Replacing the long-range repulsion in a 13-dot piece of the square lattice by a short-range lower bound

The dots, with one orbital each, lie on a square grid:

 1   2   3
 4   5   6   7
 8   9  10  11
    12  13

The 18 nearest-neighbour bonds are 1–2–3, 4–5–6–7, 8–9–10–11, 12–13, 1–4, 2–5, 3–6, 4–8, 5–9, 6–10, 7–11, 9–12 and 10–13. The Hamiltonian is H = −t Σ hᵢⱼ + U Σ nᵢ↑nᵢ↓ + Σ Vᵢⱼnᵢnⱼ, where hᵢⱼ = Σσ (c†ᵢσ cⱼσ + h.c.) hops along a bond. Here t = 1 and U = 6, so energies are in units of t. The last sum has each pair of dots once. At r spacings apart, Vᵢⱼ is 1.6/r rounded to 0.01.

E₀ is the lowest energy of this finite extended Hubbard model with three electrons. How much of the repulsion can a short-range model keep, while staying below it as an operator?

Bounds are rounded outwards (lower ones down, upper ones up), and the uniform repulsion W is rounded down. Errors come from the printed numbers.

Up to one-body terms the repulsion is ½Σᵢⱼ Vᵢⱼnᵢnⱼ, with Vᵢᵢ = U. Some of its rows are:
dot 1: 6.00, 1.60, 0.80, 1.60, 1.13, 0.72, 0.51, 0.80, 0.72, 0.57, 0.44, 0.51, 0.44
dot 2: 1.60, 6.00, 1.60, 1.13, 1.60, 1.13, 0.72, 0.72, 0.80, 0.72, 0.57, 0.53, 0.51
dot 3: 0.80, 1.60, 6.00, 0.72, 1.13, 1.60, 1.13, 0.57, 0.72, 0.80, 0.72, 0.51, 0.53
dot 5: 1.13, 1.60, 1.13, 1.60, 6.00, 1.60, 0.80, 1.13, 1.60, 1.13, 0.72, 0.80, 0.72
dot 6: 0.72, 1.13, 1.60, 0.80, 1.60, 6.00, 1.60, 0.72, 1.13, 1.60, 1.13, 0.72, 0.80
dot 7: 0.51, 0.72, 1.13, 0.53, 0.80, 1.60, 6.00, 0.51, 0.72, 1.13, 1.60, 0.57, 0.72

Put xᵢ = nᵢ − ρᵢ, with ρ = (0.3, 0.28, 0.13, 0.28, 0.27, 0.26, 0.17, 0.13, 0.26, 0.33, 0.21, 0.17, 0.21) rounded from the symmetry-averaged density of H's numerical ground state and adjusted so that Σxᵢ = 0; all eigenvalues below are on such neutral vectors. If V − W is positive semidefinite on them, dropping ½x·(V − W)x can only lower the energy. This is Onsager's argument, and it leaves the repulsion W and a one-body potential. The simpler model's ground state, tried in the full H, also gives an upper bound. A uniform on-site W can be as large as V's least eigenvalue, 3.608, whose charge pattern is (0.15, −0.27, 0.18, −0.27, 0.46, −0.41, 0.14, 0.18, −0.41, 0.38, −0.15, 0.14, −0.15). With W = 3.6, the dropped term's mean in H's numerical ground state is spread over V's eigenvectors as follows.

eigenvalue v | ⟨x²⟩ along it | ½(v − 3.6)⟨x²⟩
3.608 | 0.2563 | 0.001
3.871 | 0.2611 | 0.035
4.012 | 0.2091 | 0.043
4.120 | 0.1969 | 0.051
4.363 | 0.2514 | 0.096
4.456 | 0.2396 | 0.103
4.505 | 0.1910 | 0.086
5.050 | 0.1854 | 0.134
5.500 | 0.1695 | 0.161
5.560 | 0.1757 | 0.172
7.382 | 0.1226 | 0.232
7.939 | 0.0836 | 0.181

A small semidefinite program then chooses, for each of three ranges, a W that is positive semidefinite on neutral vectors and makes that mean nearly least, and V − W ⪰ 0 is checked exactly after rounding. The table has one entry of each symmetry class where some W isn't 0.

dot or pair | V | W on-site | W up to one bond | W up to two bonds
1 | 6.00 | 4.51 | 5.11 | 5.41
2 | 6.00 | 3.18 | 4.54 | 5.04
3 | 6.00 | 4.45 | 4.43 | 5.06
5 | 6.00 | 3.74 | 4.21 | 5.06
6 | 6.00 | 3.17 | 4.26 | 4.97
7 | 6.00 | 4.25 | 4.69 | 5.06
10 | 6.00 | 3.51 | 4.18 | 5.19
11 | 6.00 | 3.99 | 4.57 | 5.08
1–2 | 1.60 | 0 | 0.55 | 0.88
2–3 | 1.60 | 0 | 0.40 | 0.73
2–5 | 1.60 | 0 | 0.20 | 0.71
3–6 | 1.60 | 0 | 0.26 | 0.66
5–6 | 1.60 | 0 | 0.23 | 0.67
6–7 | 1.60 | 0 | 0.33 | 0.68
6–10 | 1.60 | 0 | 0.22 | 0.75
7–11 | 1.60 | 0 | 0.50 | 0.75
10–11 | 1.60 | 0 | 0.21 | 0.83
1–3 | 0.80 | 0 | 0 | 0.17
1–5 | 1.13 | 0 | 0 | 0.40
2–4 | 1.13 | 0 | 0 | 0.28
2–6 | 1.13 | 0 | 0 | 0.23
3–5 | 1.13 | 0 | 0 | 0.29
3–7 | 1.13 | 0 | 0 | 0.31
3–10 | 0.80 | 0 | 0 | 0.06
5–7 | 0.80 | 0 | 0 | 0.04
5–10 | 1.13 | 0 | 0 | 0.31
6–9 | 1.13 | 0 | 0 | 0.24
6–11 | 1.13 | 0 | 0 | 0.27
6–13 | 0.80 | 0 | 0 | 0.05
7–10 | 1.13 | 0 | 0 | 0.37
11–13 | 1.13 | 0 | 0 | 0.33

Each interacting model's energy is certified by Cholesky factorization in every spin sector, in about 0.1 s. The best determinant found gives −4.512, which is 0.349 above the last row's upper bound. Errors are measured from that bound, as shares of this correlation energy.

W | largest eigenvalue of V − W | dropped term's mean in H's state | Σ⟨nᵢ↑nᵢ↓⟩ in the simpler model | E₀ ≥ | E₀ ≤ | lower bound's error
none (Hartree) | 7.94 | 5.512 | 0.15 | −10.704 | −4.279 | 1674%
uniform on-site | 4.34 | 1.295 | 0.06 | −6.222 | −4.784 | 390%
on-site | 4.17 | 1.114 | 0.06 | −6.037 | −4.790 | 337%
up to one bond | 2.66 | 0.469 | 0.05 | −5.355 | −4.834 | 142%
up to two bonds | 0.98 | 0.131 | 0.04 | −4.996 | −4.857 | 39%
all of V | 0.00 | 0.000 | 0.04 | −4.862 | −4.861 | –

Cutting V off in the fluctuations x, while keeping the one-body potential, isn't safe. Taking U alone or U and the bonds' Vᵢⱼ as W leaves least eigenvalues of −2.39 and −2.10 in V − W, and gives energies of about −3.387 and −4.399, both above E₀.